Temple and Lehmann bounds for a sum of two powers in the g wave

In the continuum in three dimensions, H = −∇² + V(r) (ħ = 1, mass ½), with V(r) = r^(3/2) + 15r. Bound the lowest level E with ℓ = 4, using N-term polynomials in r times r⁵ e^(−3.5r) or in r² times r⁵ e^(−1.25r²) as reduced radial functions. Errors are relative to the kinetic energy.

Bounds are rounded outwards (lower ones down, upper ones up), and Temple's parameter ρ is rounded down. Errors and the gap come from the printed numbers.

Temple's bound, E ≥ ⟨H⟩ − σ²/(ρ − ⟨H⟩) with σ² = ⟨H²⟩ − ⟨H⟩², follows from (H − E)(H − ρ) ≥ 0. It needs a ρ above ⟨H⟩ and no higher than the rest of this sector's spectrum. Interval arithmetic shows V + 20/r² ≥ 83.0083 + 1.70362236/sinh²(0.31r) − 70.552776 sech²(0.31r). That Pöschl–Teller potential, a constant plus α²s(s − 1)/sinh²(αr) − α²b(b + 1) sech²(αr) with α = 0.31, s = 4.74 and b = 26.6, adds −α²(b − s − 2n)² to that constant for n nodes. It therefore has its second level at 83.0083 − (0.31·19.86)² ≈ 45.105, so take ρ = 45.1. For reference, node counting gives 37.1827230 < E < 37.1827232, with a kinetic energy near 12.7. The tables give the N-term Ritz upper bound, that state's variance and Temple bound, and Lehmann's lower bound. Brackets give errors from the middle of the node count's interval.

For u = r⁵ e^(−3.5r), Hu/u = 35/r − 12.25 + 15r + r^(3/2). ⟨1/r⟩ = 0.7, ⟨r⟩ = 11/7 ≈ 1.57143 and ⟨r^(3/2)⟩ = 3187041√7 √π/7340032 ≈ 2.03617, so ⟨H⟩ ≈ 37.8576. The square is 1225/r² − 857.5/r + 1200.0625 + 70√r − 367.5r − 24.5r^(3/2) + 225r² + 30r^(5/2) + r³, so ⟨H²⟩ ≈ 666.9444 − 600.2500 + 1200.0625 + 86.7585 − 577.5000 − 49.8861 + 606.1224 + 109.0804 + 5.0029 ≈ 1446.34 and σ² ≈ 13.14. Temple subtracts 13.14/7.242 ≈ 1.814.
With u normalized and ru added, the matrices of 1, H and H² are S ≈ [[1, 1.57143], [1.57143, 2.69388]], H ≈ [[37.8576, 59.7942], [59.7942, 105.056]] and G ≈ [[1446.34, 2293.1], [2293.1, 4148.4]]. From the unrounded entries, Ritz's equation is λ² − 85.1496λ + 1789.95 ≈ 0. Lehmann's bound, the best Temple bound in the span, is the root below ρ of det(G − ρH − λ(H − ρS)), here λ² − 104.131λ + 2459.31 ≈ 0.
N | Ritz | its σ² | its Temple bound | Lehmann
1 | 37.86 (5.3%) | 13.1 | 36.0 (9.3%) | 36.0 (9.3%)
2 | 37.82 (5.0%) | 14.5 | 35.8 (11%) | 36.20 (7.7%)
3 | 37.33 (1.2%) | 3.12 | 36.92 (2.1%) | 37.05 (1.0%)
4 | 37.212 (0.23%) | 1.58 | 37.01 (1.4%) | 37.090 (0.73%)
6 | 37.1868 (0.032%) | 0.171 | 37.165 (0.14%) | 37.1750 (0.061%)
8 | 37.18358 (0.0067%) | 0.0676 | 37.1750 (0.061%) | 37.1795 (0.025%)
At N = 8 (90 ms), the Ritz state's innermost 1% of probability carries 57% of σ², and its outermost 1% carries 26%.

For u = r⁵ e^(−1.25r²), Hu/u = 27.5 + 15r + r^(3/2) − 6.25r². ⟨r⟩ = 256√10/(315√π) ≈ 1.44995484, ⟨r^(3/2)⟩ ≈ 1.77637003 and ⟨r²⟩ = 2.2, so ⟨H⟩ ≈ 37.275693. The square is 756.25 + 825r + 55r^(3/2) − 118.75r² + 30r^(5/2) − 186.5r³ − 12.5r^(7/2) + 39.0625r⁴, so ⟨H²⟩ ≈ 756.25000 + 1196.21274 + 97.70035 − 261.25000 + 82.59391 − 648.99979 − 55.51156 + 223.43750 ≈ 1390.43315 and σ² ≈ 0.9559. Temple subtracts 0.9559/7.824 ≈ 0.1222.
Adding r²u gives S ≈ [[1, 2.2], [2.2, 5.72]], H ≈ [[37.2757, 81.3893], [81.3893, 217.884]] and G ≈ [[1390.43, 3008.62], [3008.62, 8347.52]]. From the unrounded entries, Ritz's equation is λ² − 82.941108λ + 1701.7771 ≈ 0. Lehmann's is λ² − 89.60039λ + 1948.631 ≈ 0.
N | Ritz | its σ² | its Temple bound | Lehmann
1 | 37.276 (0.73%) | 0.956 | 37.153 (0.23%) | 37.153 (0.23%)
2 | 37.22441 (0.33%) | 0.68844 | 37.136 (0.37%) | 37.156 (0.21%)
3 | 37.18341 (0.0054%) | 0.0221 | 37.1806 (0.017%) | 37.1807 (0.016%)
4 | 37.18336 (0.0050%) | 0.0224 | 37.1805 (0.018%) | 37.1808 (0.015%)
6 | 37.182753 (0.00024%) | 0.00175 | 37.18253 (0.0015%) | 37.18253 (0.0015%)
8 | 37.1827268 (0.000029%) | 0.000303 | 37.182688 (0.00028%) | 37.182689 (0.00027%)
At N = 8 (0.1 s), the Ritz state's innermost 1% of probability carries 49% of σ², and its outermost 1% carries 11%. The node count's ρ = 45.19 would take Lehmann's bound to 37.182690 (0.00026%).

With ρ = 45.1, the tables give at best 37.182689 ≤ E ≤ 37.1827268, a gap of 0.00030%.